Grand potential of free fermions on a two-dimensional net with coordination 4 and 6 at T = 1/4

The infinite net has sites A, B and C in each cell (r₁,r₂). The bonds are A–A(0,1), A–B, A–B(−1,0), A–B(−1,−1), A–C(0,−1), B–B(0,1), B–C, C–C(0,1) and their translates, where a bare letter means cell 0. Spinless fermions hop with the one-particle matrix h, whose elements are −1 on every bond, at zero chemical potential. With Boltzmann's constant 1, bound W = −T ln 2 − Ω, where Ω is the grand potential per site.

Bounds are rounded outwards (lower ones down, upper ones up), and the gaps between them come from the printed numbers.

Over h's eigenvalues ε, Ω = ⟨ε⟩/2 − T⟨ln 2cosh(ε/2T)⟩. So W is the mean of g(x) = (1/4) ln cosh(2√x) over the spectrum of x = h². As a sum of T ln(1 + x/ν²) over Matsubara frequencies ν, g has derivatives of alternating sign. The largest absolute row sum of h is 6, so x ≤ 36.

Summing the squares in a row of hᵏ gives the diagonal of h²ᵏ.
At A and B, h²: 6×1² = 6; h⁴: 6² + 2×3² + 6×2² + 10×1² = 88; h⁶: 3×16² + 14² + 2×13² + 3×6² + 8×4² + 12×3² + 3×2² + 10×1² = 1668.
At C, h²: 4×1² = 4; h⁴: 4² + 2×3² + 2×2² + 6×1² = 48; h⁶: 2×14² + 2×10² + 2×6² + 4×4² + 6×3² + 14×1² = 796; h⁸: 2×52² + 48² + 2×39² + 4×24² + 2×20² + 2×11² + 6×10² + 2×7² + 8×6² + 8×5² + 8×4² + 4×2² + 6×1² = 15436.

For k = 0, 1, …, the moments mₖ = ⟨xᵏ⟩ begin 1, 16/3, 224/3, 4132/3, 87584/3, 2034676/3, 50377508/3, 1303964972/3. The means of (36 − x)xᵏ begin 92/3, 352/3, 3932/3, 61168/3, 1118348/3, 22870828/3.

A Gauss, Radau or Lobatto rule replaces the spectrum by a few weighted nodes with the same moments up to order K, fixing none, one or both ends of x's range as nodes. The others are the roots of a polynomial that is orthogonal under the weight which vanishes at those ends. The rule integrates a Hermite interpolant of g, whose remainder has one sign, so rules with a node at 0 give lower bounds and the others upper bounds.
K = 1: Lobatto gives (23/27) g(0) + (4/27) g(36), so W ≥ 0.418.
   Gauss gives g(16/3), so W ≤ 0.982.
K = 2: Radau gives (13/21) g(0) + (8/21) g(14), so W ≥ 0.646.
   Radau gives (529/555) g(88/23) + (26/555) g(36) ≈ 0.7671 + 0.1324, so W ≤ 0.900.
K = 3: Lobatto gives 0.5601 g(0) + 0.4230 g(983/88) + 0.01688 g(36) ≈ 0 + 0.6336 + 0.0477, so W ≥ 0.681.
   Gauss, from the roots of 104x² − 2203x + 3984, gives 0.80589 g(1.9966) + 0.1941 g(19.19) ≈ 0.4304 + 0.3915, so W ≤ 0.822.
K = 4: Radau, from the roots of 332x² − 9912x + 53029, gives 0.4706 g(0) + 0.426445 g(6.98349) + 0.102976 g(22.8719) ≈ 0 + 0.48957 + 0.22839, so W ≥ 0.717.
   Radau, from the roots of 4955x² − 88404x + 126469, gives 0.7539 g(1.568) + 0.2387 g(16.27) + 0.007415 g(36) ≈ 0.343 + 0.440 + 0.021, so W ≤ 0.804.
K = 5: Lobatto, from the roots of 126469x² − 3190540x + 13662919, gives 0.42776 g(0) + 0.42244 g(5.467) + 0.14589 g(19.76) + 0.0039123 g(36) ≈ 0 + 0.4207 + 0.2990 + 0.0111, so W ≥ 0.730.
   Gauss, from the roots of 74863x³ − 2926720x² + 26608645x − 26495652, gives 0.6820 g(1.133) + 0.2656 g(12.06) + 0.052396 g(25.898) ≈ 0.2472 + 0.4152 + 0.1242, so W ≤ 0.787.

Gaps are relative to the last row's midpoint, W ≈ 0.766, and some odd K are skipped.
K | W ≥ | W ≤ | gap/W
6 | 0.747 | 0.783 | 4.7%
7 | 0.752 | 0.776 | 3.1%
8 | 0.757 | 0.774 | 2.2%
10 | 0.7625 | 0.7699 | 0.97%
12 | 0.7642 | 0.7679 | 0.48%
14 | 0.7650 | 0.7669 | 0.25%
16 | 0.76547 | 0.76638 | 0.12%
18 | 0.76568 | 0.76615 | 0.061%
20 | 0.76578 | 0.76603 | 0.033%
These rules and 20 exact moments took 0.2 s. The high-temperature series begins 8/3 − 224/9 + 66112/135 − 1701632/135 ≈ −12137, with growing terms. At K = 8, knowing only x ≤ 72 gives W ≤ 0.775, and having no ceiling W ≤ 0.776, which multiply the gap by 1.1 and 1.1.

Now reverse the hopping's sign on the A–A(0,1) bonds.
At A, h²: 6×1² = 6; h⁴: 6² + 12×1² = 48; h⁶: 10² + 2×9² + 8² + 2×6² + 10×2² + 22×1² = 460.
At B, h²: 6×1² = 6; h⁴: 6² + 3² + 2² + 11×1² = 60; h⁶: 12² + 3×10² + 2×9² + 4² + 3² + 13×2² + 21×1² = 704.
At C, h²: 4×1² = 4; h⁴: 4² + 3² + 2² + 7×1² = 36; h⁶: 12² + 3×8² + 4² + 3² + 5×2² + 19×1² = 400.
The moments become 1, 16/3, 48, 1564/3, 6400, 86212, …, first differing at m₂. With the same K for both models, it takes K = 4 to prove that this lowers Ω, by W ≥ 0.835 against the old bound, W ≤ 0.804.